He⁺ in a 120° wedge of a ball: Temple and Lehmann bounds

In atomic units, H = −½∇² − 2/r acts in the 3D continuum region r < 5, 0 < φ < 2π/3, with ψ = 0 at r = 5 and ψ = 0 on the flat part of the boundary. The wave function is regular at r = 0. Enclose E, the lowest level with the angular factor (sin θ)^(3/2) sin(3φ/2). Levels are counted within that sector.

Bounds, including intermediate ones, are rounded outwards (lower ones down, upper ones up). Gaps and percentages come from the printed numbers.

If E < ρ ≤ E₂, the second level, then (H − E)(H − ρ) ≥ 0. That gives Temple's E ≥ ⟨H⟩ − variance/(ρ − ⟨H⟩) whenever ⟨H⟩ < ρ. Removing the wall at r = 5 lowers every level, to the Coulomb level n = 3/2 + 2 = 7/2, so E₂ ≥ −2²/(2·3.5²) ≥ −0.1633. A share 0.48 of the kinetic energy holds −2/r above its level n = 5/2, −0.32/0.48. The other 0.52 sees the empty cavity, whose second level exceeds 1.416, so E₂ ≥ 0.52·1.416 − 0.32/0.48 ≥ 0.06965. The tangent 2/r ≤ (3/2)/r² + 2/3 turns the empty cavity's Bessel order 2 into 1. That function's second positive zero exceeds 7.015, so E₂ ≥ 7.015²/50 − 2/3 ≥ 0.3175. Rounding down, take ρ = 0.31.

The angular factor is an eigenfunction of the angular Laplacian with eigenvalue −15/4. Put r = 5x and write the radial function as r^(3/2) f(x). On 0 < x < 1,
  Hf = [−x f″ − 5f′ − 20f]/(50x).
The measure is x⁵ dx, and f needs f(1) = 0. The first three basis functions are
  f₁ = 1 − x,  Hf₁ = −(3/10)/x + 2/5
  f₂ = x − x²,  Hf₂ = −(1/10)/x − 4/25 + (2/5)x
  f₃ = x² − x³,  Hf₃ = −6/25 + (1/50)x + (2/5)x²
i, j | ⟨fᵢ, fⱼ⟩ | ⟨fᵢ, Hfⱼ⟩ | ⟨Hfᵢ, Hfⱼ⟩
1, 1 | 1/168 | −1/2100 | 7/6000
1, 2 | 1/252 | 0 | 271/210000
2, 2 | 1/360 | 1/3150 | 13/8400
1, 3 | 1/360 | 1/5040 | 7/5000
2, 3 | 1/495 | 11/25200 | 277/157500
3, 3 | 1/660 | 13/24750 | 2591/1260000

Alone, f₁ has ⟨H⟩ = −2/25 ≈ −0.0800 and variance 0.1896. Subtracting 0.1896/0.39 ≈ 0.4862 gives E ≥ −0.567.
The 2×2 secular equation 125ε² − 90ε − 24 = 0 has roots −0.20709 and 0.92710 (rounded up), so E ≤ −0.20709. Lehmann's vector, which maximizes the Temple bound, is near
  f = 4f₁ − 3f₂ = 4 − 7x + 3x²,
  Hf = −(9/10)/x + 52/25 − (6/5)x,
with ⟨H⟩ = −4/21 ≈ −0.1905 and variance 0.02867. Subtracting 0.02867/0.5005 ≈ 0.0573 gives E ≥ −0.2478.
The 3×3 secular equation 8750ε³ − 26250ε² + 5995ε + 2827 = 0 has roots −0.22757, 0.52538 and 2.7023 (rounded up), so E ≤ −0.22757. Lehmann's vector is near
  f = 7f₁ − 10f₂ + 4f₃ = 7 − 17x + 14x² − 4x³,
  Hf = −(11/10)/x + 86/25 − (98/25)x + (8/5)x²,
with ⟨H⟩ = −4846/22225 ≈ −0.21804 and variance 0.01061. Subtracting 0.01061/0.5280 ≈ 0.02009 gives E ≥ −0.2382.

More polynomials close the gap, which is given relative to Δ = E₂ − E ≈ 0.738:
functions | Ritz upper | Temple with Ritz's vector | Lehmann lower | gap/Δ | seconds
1 | −0.07 | −0.57 | −0.57 | 0.68 | 0.001
2 | −0.207 | −0.322 | −0.248 | 0.056 | 0.002
3 | −0.2275 | −0.2519 | −0.2375 | 0.014 | 0.003
4 | −0.2296 | −0.2321 | −0.2310 | 0.0019 | 0.004
6 | −0.2297779 | −0.2297821 | −0.2297800 | 2.8e-6 | 0.007
8 | −0.22977806937 | −0.22977807091 | −0.22977807004 | 9.1e-10 | 0.01

The lower bound that each floor gives, with three functions (the last is min Hψ/ψ for a polynomial with one node):
floor | ρ | Lehmann
free atom | −0.1633 | −0.33006
shared kinetic energy | 0.06965 | −0.24800
inverse-square tangent | 0.3175 | −0.23721
local energy | 0.508 | −0.23100
At ρ = 0.31, raising the lower bound from −0.2375 to −0.22977807004 closes 77% of the 3-function gap.

The sector's lowest level of H + g/r is concave in g, with slope ⟨1/r⟩. Local-energy bounds put it above −0.18739 at g = 0.1, above −0.27285 at g = −0.1 and below −0.22977 at g = 0. The two chords give 0.4238 ≤ ⟨1/r⟩ ≤ 0.4308.